Intermediate Hamiltonians for a charge with two screening lengths

In the continuum in three dimensions, H = −½∇² + V(r) in atomic units, with V(r) = −(12e^(−r) + 10e^(−10r))/r. Bound the lowest level E with ℓ = 0 and with ℓ = 1, by splitting off a solvable Coulomb Hamiltonian H₀ and projecting the rest on N functions. Errors, in brackets, are relative to the binding energy.

Bounds are rounded outwards (lower ones down, upper ones up), and the Sturmians' κ and Z in the safe direction. Errors come from the printed numbers.

Write H = H₀ + W with W > 0. By Cauchy–Schwarz, W ≥ Σ|i⟩(B⁻¹)ᵢⱼ⟨j| for any N functions, where Bᵢⱼ = ⟨i|1/W|j⟩. Bazley takes H₀'s lowest eigenstates, so the levels are bounded below by those of an N×N matrix, but capped at the first level of H₀ that is left out. Ritz's upper bound uses ⟨i|W|j⟩ in place of B⁻¹. Integrals and eigenvalues are enclosed in interval arithmetic, and errors are measured from the middle of a validated node count's interval. The tables give that matrix's lowest eigenvalue, the cap, and the resulting bounds.

For ℓ = 0, −157.011418 < E < −157.011416, and the next level is between −15.769 and −15.768. The base potential −22/r leaves W = 2(11 − 6e^(−r) − 5e^(−10r))/r. H₀'s levels begin −242, −60.5 and −242/9, and its first two reduced radial functions are r e^(−22r) and (1 − 11r)r e^(−11r). In the first, ⟨1/W⟩ ≈ 0.01194374, whose inverse 83.7259 replaces ⟨W⟩ = 1558964/18225 ≈ 85.5399. For N = 2, with normalized functions, B ≈ [[0.01194374, −0.001242497], [−0.001242497, 0.02234659]] and B⁻¹ ≈ [[84.2130, 4.68234], [4.68234, 45.0099]].
N | matrix's lowest | cap | lower | Ritz | lower, next level
1 | −158.27 | −60.5 | −158.3 (0.82%) | −156.46 (0.35%) | −60.5 (284%)
2 | −157.941 | −242/9 | −157.95 (0.60%) | −156.74 (0.17%) | −26.9 (71%)
3 | −157.866 | −121/8 | −157.87 (0.55%) | −156.79 (0.14%) | −16.07 (1.9%)
4 | −157.837 | −9.68 | −157.84 (0.53%) | −156.81 (0.13%) | −16.07 (1.9%)
6 | −157.815 | −242/49 | −157.82 (0.51%) | −156.82 (0.12%) | −16.06 (1.8%)

Bound Coulomb states are not complete, but the Sturmians Sₙ, which are r e^(−κr) times Laguerre polynomials orthonormal in the weight 1/r, are. With a base −Z/r, they make H₀ + ½κ² diagonal, with entries κ(n + 1) − Z for n = 0, 1, …. Projecting W on Sₙ/r then proves E ≥ −½κ² if that diagonal plus B⁻¹ is positive, and no omitted entry is negative. Any Z ≥ 22 keeps W positive, and Z is taken about as large as the omitted entries allow. The Ritz column uses its own κ, at which −½κ² is its result. For N = 1, κ = 17.755 and Z = 35 give the entries −17.245 and 0.51, and B⁻¹ ≈ 17.245091 lifts the first to 0.000091. For N = 2, κ = 17.7219 and Z = 53 give the entries −35.2781, −17.5562 and 0.1657. Then B ≈ [[0.028241668, 0.0017800562], [0.0017800562, 0.026627452]], and the sum [[0.280401, −2.37710], [−2.37710, 20.1579]] has determinant 0.0017.
N | κ | Z | lower | Sturmian Ritz | time
1 | 17.755 | 35 | −157.63 (0.39%) | −150.6 (4.1%) | 80 ms
2 | 17.7219 | 53 | −157.033 (0.014%) | −156.57 (0.28%) | 0.2 s
3 | 17.720784 | 70 | −157.0131 (0.0011%) | −156.976 (0.023%) | 0.4 s
4 | 17.7206957 | 88 | −157.01153 (0.000072%) | −157.0082 (0.0020%) | 0.5 s
From below, one Sturmian beats the best result with six bound states.

For ℓ = 1, −11.70152 < E < −11.70151, and the next level is between −1.300 and −1.299. With the base −22/r, H₀'s levels begin −60.5, −242/9 and −121/8, and its first two reduced radial functions are r²e^(−11r) and (1 − 11r/3)r²e^(−22r/3). In the first, ⟨1/W⟩ ≈ 0.0199614, whose inverse 50.0967 replaces ⟨W⟩ ≈ 53.4639. For N = 2, with normalized functions, B ≈ [[0.01996139, −0.004160154], [−0.004160154, 0.03706837]] and B⁻¹ ≈ [[51.2965, 5.75697], [5.75697, 27.6233]].
N | matrix's lowest | cap | lower | Ritz | lower, next level
1 | −10.40 | −242/9 | −26.9 (130%) | −7.0 (40%) | −26.9 (1970%)
2 | −11.839 | −121/8 | −15.2 (30%) | −11.46 (2.1%) | −15.2 (1070%)
3 | −11.843 | −9.68 | −11.85 (1.3%) | −11.51 (1.6%) | −9.68 (645%)
4 | −11.842 | −121/18 | −11.85 (1.3%) | −11.54 (1.4%) | −6.73 (418%)
6 | −11.839 | −121/32 | −11.84 (1.2%) | −11.56 (1.2%) | −3.79 (192%)
The cap sets the lower bound on E at N = 1 and 2.

With Sturmians, the entries are κ(n + 2) − Z. For N = 1, κ = 7.34 and Z = 22 give the entries −7.32 and 0.02, and B⁻¹ ≈ 10.8735 lifts the first to 3.6. For N = 2, κ = 5.5 and Z = 22 give the entries −11, −5.5 and 0. Then B ≈ [[0.0817651, 0.0154077], [0.0154077, 0.0809225]], and the sum [[1.68529, −2.41529], [−2.41529, 7.31738]] has determinant 6.5.
N | κ | Z | lower | Sturmian Ritz | time
1 | 7.34 | 22 | −27.0 (131%) | −7.4 (37%) | 0.1 s
2 | 5.5 | 22 | −15.2 (30%) | −10.4 (11%) | 0.3 s
3 | 4.869 | 24.3 | −11.86 (1.4%) | −11.25 (3.9%) | 0.4 s
4 | 4.8466 | 29 | −11.745 (0.37%) | −11.52 (1.6%) | 0.5 s
6 | 4.839 | 38 | −11.7080 (0.055%) | −11.668 (0.29%) | 0.9 s
From below, four Sturmians beat the best result with six bound states.